Effective mass along ∇y from the ground state's density, in a centred rectangular lattice with plane group cm

In the infinite continuum, H = −∇² + (∇²√ρ)/√ρ has ground state √ρ, where

ρ = 1 − 0.35 C₁ + 0.3 C₂ + 0.3 C₃
C₁ = cos x sin y
C₂ = cos 2y
C₃ = sin 2y

The coordinates are the phases of the reciprocal basis vectors, in which ∇² = ∂x² + 0.75∂y². For small k along ∇y the lowest band is φ|k|². Bound φ = m/m*, which is also a mean-field condensate's superfluid fraction at this density.

Bounds are rounded outwards (lower ones down, upper ones up). Percentages come from the printed numbers.

For periodic u, the state √ρ exp(iκ(y + u)) has energy κ²J, where J = ⟨ρ|∇(y + u)|²⟩ is a mean over the cell. The best u is exact to order κ², so φ = min J/0.75. Subdividing the cell proves 0.24 ≤ ρ ≤ 1.59, so φ ≥ 0.24. By Cauchy–Schwarz, any conserved current also gives a lower bound. A uniform one gives φ ≥ 1/⟨1/ρ⟩ ≥ 0.83, and straight streamlines (Leggett) the mean of each line's harmonic mean, φ ≥ 0.83. At fixed y, ρ averages to 1 + 0.3 cos 2y + 0.3 sin 2y, so the best u(y) gives the harmonic mean of that, φ ≤ 0.91.

Any u has a residual r = ∇·ρ∇(y + u), and correcting it would lower J by exactly ⟨r (−∇·ρ∇)⁻¹ r⟩. Replacing ρ there by its extremes puts the minimum between J − R/0.24 and J − R/1.59, where R = ⟨r (−∇²)⁻¹ r⟩. These nine waves are needed, with −∇²f = tf:

wave | t | mean square
f₁ = cos x cos y | 1.75 | 1/4
f₂ = cos 2y | 3 | 1/2
f₃ = sin 2y | 3 | 1/2
f₄ = cos x sin y | 1.75 | 1/4
f₅ = cos 2x sin 2y | 7 | 1/4
f₆ = cos x cos 3y | 7.75 | 1/4
f₇ = cos x sin 3y | 7.75 | 1/4
f₈ = cos 4y | 12 | 1/2
f₉ = sin 4y | 12 | 1/2

∇y·∇C₁ = 0.75 f₁, ∇y·∇C₂ = −1.5 f₃ and ∇y·∇C₃ = 1.5 f₂. So u = 0 has r = −0.2625 f₁ + 0.45 f₂ − 0.45 f₃ and R = 0.2625²×(1/4)/1.75 + 0.45²×(1/2)/3 + 0.45²×(1/2)/3 ≈ 0.07734, giving 0.57 ≤ φ ≤ 0.94, which gains nothing from below. Next vary u in f₁, f₂ and f₃.

−∇·(C₁∇f₁) = (3/8) f₃ + (7/8) f₅
−∇·(C₂∇f₁) = (1/8) f₁ + (13/8) f₆
−∇·(C₃∇f₁) = (1/8) f₄ + (13/8) f₇
−∇·(C₁∇f₂) = −(3/4) f₄ + (9/4) f₇
−∇·(C₂∇f₂) = 3 f₈
−∇·(C₃∇f₂) = 3 f₉
−∇·(C₁∇f₃) = (3/4) f₁ − (9/4) f₆
−∇·(C₂∇f₃) = 3 f₉
−∇·(C₃∇f₃) = −3 f₈

With coefficients c₁, c₂ and c₃, J = 0.75 + 0.13125 c₁ − 0.45 c₂ + 0.45 c₃ + 0.446875 c₁² − 0.13125 c₁c₃ + 1.5 c₂² + 1.5 c₃². Near its minimum, u = −0.17 f₁ + 0.15 f₂ − 0.16 f₃ has J ≈ 0.6697 and
r = −0.000625 f₁ + 0.0076875 f₃ − 0.033 f₄ − 0.0520625 f₅ + 0.208875 f₆ + 0.201 f₇ − 0.279 f₈ + 0.009 f₉.
Then R ≈ 0.00622 (its largest parts being 52% from f₈, 23% from f₆ and 21% from f₇), so 0.858 ≤ φ ≤ 0.888. The best u has the symmetry of ∇y·∇ρ, and all such waves up to a cutoff give:

symmetrized waves in u | J/0.75 ≤ | φ ≥ | φ ≤ | width/(1 − φ) | time
4 with t ≤ 3 | 0.893 | 0.859 | 0.888 | 24% | 5 ms
11 with t ≤ 9.75 | 0.889 | 0.865 | 0.886 | 18% | 0.6 ms
26 with t ≤ 27 | 0.88167 | 0.88107 | 0.88158 | 0.43% | 0.7 ms
59 with t ≤ 61.75 | 0.881455 | 0.881428 | 0.881451 | 0.019% | 1 ms
133 with t ≤ 139.75 | 0.88144516 | 0.88144473 | 0.88144510 | 0.00031% | 6 ms

So 1.13450060 ≤ m*/m ≤ 1.13450109. Second order in ρ − 1 gives 1 − 0.07734/0.75, which is provably too high, by about 13% of 1 − φ. Along ∇x, φ lies in [0.980, 0.981], so that direction is lighter.

Changing the modulation gives:

ρ | second order | certified φ
1 − 0.175 C₁ + 0.15 C₂ + 0.15 C₃ | 0.974 | [0.973, 0.974]
1 + 0.3 C₂ + 0.3 C₃ | 0.910 | [0.905, 0.906]
1 − 0.35 C₁ + 0.3 C₃ | 0.942 | [0.938, 0.939]
1 − 0.35 C₁ + 0.3 C₂ | 0.942 | [0.933, 0.934]